Moment bounds for a ligand-centred triangle of ions of spin 1/2, 1 and 1

The cluster has seven orbitals and nine electrons, with model parameters in eV:
- ion A: orbital d₁ at ε = −4; U = 8
- ions B and C: orbitals d₁ and d₂ at ε = −10; U = 8, J = 1
- ligand L: orbitals x and y at ε = 0; no interaction
Each atom has Σ εᵢnᵢ + U Σ nᵢ↑nᵢ↓, plus Kanamori's (U − 5J/2)nᵢnⱼ − 2J Sᵢ·Sⱼ + J(c†ᵢ↑c†ᵢ↓cⱼ↓cⱼ↑ + h.c.) for each pair of its orbitals. The hopping −t Σσ (c†ᵢσ cⱼσ + h.c.) has t = 1.2 for A(d₁)–L(x); t = −0.6 for B(d₁)–L(x) and C(d₁)–L(x); t = 1.04 for B(d₁)–L(y); t = −1.04 for C(d₁)–L(y).

E(S) is this finite model's lowest energy with total spin S, measured from −34 eV, the rounded minimum without hopping. Do high-degree operators on single atoms or bilinears between atoms give the better lower bound?

Bounds are rounded outwards (lower ones down, upper ones up). Gaps and percentages come from the printed numbers, and those marked ≤ are rounded up.

Writing n(s) for n electrons with spin s, the interacting atoms have these lowest energies at and near their fillings:
- A: 0(0) at 0; 1(1/2) at −4; 2(0) at 0
- B and C: 1(1/2) at −10; 2(0) at −13; 2(1) at −15; 3(1/2) at −11

Without hopping, a lowest state has 1(1/2) on A, 2(1) on B, 2(1) on C and 4(0) on L, at −4 − 15 − 15. With it, numerical eigenvectors give E(1/2) ≤ −1.0207, E(3/2) ≤ −1.0123 and E(5/2) ≤ −0.9645. For certified lower bounds we minimize ⟨H⟩ over symmetric moments that make ⟨X†Y⟩ positive semidefinite for X and Y in one list for the whole cluster, in a state annihilated by Σnᵢ − 9, by the total Sᶻ − S and S⁺, and by operators that lead to an impossible sector. The list always has 1, c, c† and the bilinears within each atom.

One route adds the bilinears between atoms, which gives the D, Q and G conditions. The other makes each interacting atom's density matrix positive, and adds the spin-½ parts of its cubic operators c†cc and quintic ones c†c†ccc, with adjoints, in which just one orbital, a hopping one, appears an odd number of times. For example, with B's orbitals numbered in order, the commutator of c₁↑ with that atom's energy is −10c₁↑ + 8n₁↓c₁↑ + 5n₂↑c₁↑ + 6n₂↓c₁↑ − S⁻₂c₁↓ + c†₁↓c₂↓c₂↑. Spin dressing adds Sᶻc↑ + S⁻c↓, with an ion's spin and another atom's hopping electron.

constraints | moments for each S | seconds | E(1/2) ≥ | E(3/2) ≥ | E(5/2) ≥ | gap/|E(1/2)|
atomic density matrices | 221, 221, 221 | 0.5 | −1.622 | −1.391 | −0.9646 | 59%
those + cubic | 341, 341, 341 | 0.7 | −1.1026 | −1.0824 | −0.9646 | 8.0%
those + cubic + quintic | 517, 517, 517 | 1.0 | −1.1012 | −1.0788 | −0.9646 | 7.9%
DQG | 697, 697, 697 | 2.4 | −1.0311 | −1.0125 | −0.9646 | 1.0%
DQG + atomic density matrices | 707, 707, 707 | 3.9 | −1.0309 | −1.0125 | −0.9646 | 1.0%
both routes | 931, 931, 931 | 7.6 | −1.0275 | −1.0124 | −0.9646 | 0.67%
both + spin dressing | 1353, 1353, 1353 | 22 | −1.0242 | −1.0124 | −0.9646 | 0.34%

For the doublet, which hopping takes down to −1.02 eV, the atomic route leaves 7.7 times the gap that DQG does. The trial states put the quartet 8.4 meV above the doublet, and the table proves at least 8.3 meV. These are some uncertified optimal moments for S = 1/2, each rounded on its own, where a hop is Σσ (c†c + h.c.).

mean of | first row | with cubic | DQG | last row | trial state, symmetrized
electrons in A(d₁) | 1.000 | 1.083 | 1.077 | 1.076 | 1.075
electrons in B(d₁) | 1.000 | 1.085 | 1.077 | 1.076 | 1.075
electrons in B(d₂) | 1.203 | 1.010 | 1.001 | 1.000 | 1.000
electrons in C(d₁) | 1.000 | 1.085 | 1.077 | 1.076 | 1.075
electrons in C(d₂) | 1.202 | 1.010 | 1.001 | 1.000 | 1.000
electrons in L(x) | 1.798 | 1.861 | 1.879 | 1.885 | 1.887
electrons in L(y) | 1.797 | 1.867 | 1.887 | 1.887 | 1.888
spin squared on A | 0.750 | 0.686 | 0.690 | 0.692 | 0.693
spin squared on B | 1.746 | 1.873 | 1.899 | 1.902 | 1.904
spin squared on C | 1.747 | 1.873 | 1.899 | 1.902 | 1.904
hop A(d₁)–L(x) | 0.899 | 0.625 | 0.558 | 0.546 | 0.540
hop B(d₁)–L(x) | −0.449 | −0.315 | −0.288 | −0.275 | −0.271
hop B(d₁)–L(y) | 0.781 | 0.526 | 0.464 | 0.467 | 0.466
hop C(d₁)–L(x) | −0.449 | −0.315 | −0.288 | −0.275 | −0.271
spin product of A and B | −0.306 | −0.308 | −0.469 | −0.458 | −0.444

Scaling every hopping changes the comparison as follows, leaving out S = 5/2 (within 1 meV throughout).

S | factor | E(S) ≤ | with cubic | gap | DQG | gap
1/2 | 0.25 | −0.067262 | −0.06770 | 0.65% | −0.067306 | 0.065%
1/2 | 0.5 | −0.26581 | −0.2723 | 2.4% | −0.26652 | 0.27%
1/2 | 2 | −3.6465 | −4.329 | 19% | −3.753 | 2.9%
1/2 | 4 | −13.1738 | −14.017 | 6.4% | −13.301 | 0.97%
3/2 | 0.25 | −0.067218 | −0.06760 | 0.57% | −0.067219 | ≤0.01%
3/2 | 0.5 | −0.26514 | −0.2707 | 2.1% | −0.26515 | ≤0.01%
3/2 | 2 | −3.6036 | −4.087 | 13% | −3.6049 | 0.036%
3/2 | 4 | −11.1515 | −12.050 | 8.1% | −11.1544 | 0.026%